Two charged anyons with statistics parameter 2/5 in a trap, between two solvable couplings

Two anyons in a plane gain the phase exp(iπα), α = 2/5, on exchange, and their wavefunction vanishes at contact. They have H = ½(p₁² + p₂² + r₁² + r₂²) + V in oscillator units, with V = 15/r at distance r. E is the lowest level with relative angular momentum −2 + α and an unexcited centre of mass.

Bounds are rounded outwards (lower ones down, upper ones up), and λ's fraction of the way between the solvable couplings is rounded down. Relative errors come from the printed numbers.

Write the state as f(r) times the free r^(8/5) exp(−r²/4). On f, H = 18/5 + K + V, and means ⟨…⟩ have the weight r^(21/5) exp(−r²/2). Here Krᵏ = k rᵏ − k(k + 16/5) rᵏ⁻². With V = λ/r and ε = E − 18/5, f = Σcₖrᵏ needs k(k + 16/5)cₖ = λcₖ₋₁ + (k − 2 − ε)cₖ₋₂, with c₀ = 1.

To end at degree 5 the series needs ε = 5, and then c₁ = (5/21)λ, c₂ = −25/52 + (25/1092)λ², c₃ = −(7825/101556)λ + (125/101556)λ³, c₄ = 125/2496 − (4625/914004)λ² + (625/14624064)λ⁴, c₅ = (331775/66620736)λ − (6875/37474164)λ³ + (625/599586624)λ⁵ and c₆ = −625/688896 + (2315375/12729685248)λ² − (3125/762607872)λ⁴ + (3125/165485908224)λ⁶. The largest zero of c₆, λ ≈ 12.56748, gives the nodeless ground state f ≈ 1 + 2.992r + 3.135r² + 1.475r³ + 0.3170r⁴ + 0.02522r⁵.

To end at degree 6 the series needs ε = 6, and then c₁ = (5/21)λ, c₂ = −15/26 + (25/1092)λ², c₃ = −(4825/50778)λ + (125/101556)λ³, c₄ = 25/312 − (47375/7312032)λ² + (625/14624064)λ⁴, c₅ = (24725/2775864)λ − (10625/42827616)λ³ + (625/599586624)λ⁵, c₆ = −125/43056 + (16387625/41371477056)λ² − (15625/2585717316)λ⁴ + (3125/165485908224)λ⁶ and c₇ = −(22620875/136755715824)λ + (133256875/14769617308992)λ³ − (209375/2109945329856)λ⁵ + (15625/59078469235968)λ⁷. The largest zero of c₇, λ ≈ 15.73676, gives likewise f ≈ 1 + 3.747r + 5.093r² + 3.301r³ + 1.097r⁴ + 0.1794r⁵ + 0.01140r⁶.

ε(λ) is concave, being a minimum of linear functions, and λ = 15 lies at least 0.76753 of the way from 12.56748 to 15.73676, so ε ≥ 5 + 0.76753 ≥ 5.7675. The two exact states, used as trial states, give the tangents 5 + 2.43252 × 0.325936 ≤ 5.7929 and 6 − 0.73676 × 0.305922 ≤ 5.7747, whose slopes are their means of 1/r. The chord can be rescaled. Give the first problem 0.24 of the relative kinetic energy and 0.198 of the trap, and the second the rest. They use 12.56748(0.24³ × 0.198)^¼ + 15.73676(0.76³ × 0.802)^¼ ≈ 14.9964 of λ, so ε ≥ (38/5)√(0.24 × 0.198) + (43/5)√(0.76 × 0.802) − 13/5 ≥ 5.7709.

At λ = 15 itself, take ε = 5.766, the best from a scan, and stop at degree 6, working with exact coefficients and rounding only for display:
f ≈ 1 + (25/7)r + 4.5967r² + 2.7919r³ + 0.85302r⁴ + 0.12373r⁵ + 0.0063321r⁶
(K + V − 5.766)f ≈ 0.0002040r⁵ + 0.001482r⁶.
Both are positive, so Barta gives ε ≥ 5.766.
With 5.9 and degree 5:
f ≈ 1 + (25/7)r + 4.5838r² + 2.7557r³ + 0.81456r⁴ + 0.10309r⁵
(K + V − 5.9)f ≈ −0.001288r⁴ − 0.09278r⁵.
Their signs differ everywhere, so the mean energy is lower and ε ≤ 5.9.

⟨Krᵏ⟩ = 0 and ⟨r⟩ = μ = √2 Γ(31/10)/Γ(13/5) ≈ 2.173930 give ⟨r²⟩ = 26/5, ⟨r³⟩ = (31/5)μ, ⟨r⁴⟩ = 936/25, ⟨r⁵⟩ = (1271/25)μ, ⟨r⁶⟩ = 43056/125, ⟨r⁷⟩ = (64821/125)μ and ⟨r⁸⟩ = 2411136/625, and so on. So Barta's unrounded f has ⟨f²⟩ ≈ 28938, mean 5.766 + 0.00706800 and variance 1.292×10⁻⁵. The series ends at degree 7 with one change of sign at λ ≈ 13.20, where the second level is therefore at least 7, and it rises with λ, so Temple subtracts 1.292×10⁻⁵/(7 − 5.77306800).

Against the estimate ε ≈ 5.77306078 from 14 powers:
method | ε | relative error
chord | ≥ 5.7675 | 0.096%
rescaled chord | ≥ 5.7709 | 0.037%
series of degree 6 | ≥ 5.766 | 0.12%
Temple | ≥ 5.7730574 | 5.9×10⁻⁵%
better tangent | ≤ 5.7747 | 0.028%
series of degree 5 | ≤ 5.9 | 2.2%
mean of Barta's f | ≤ 5.7730680 | 0.00013%
Hence 9.3730574 ≤ E ≤ 9.3730680.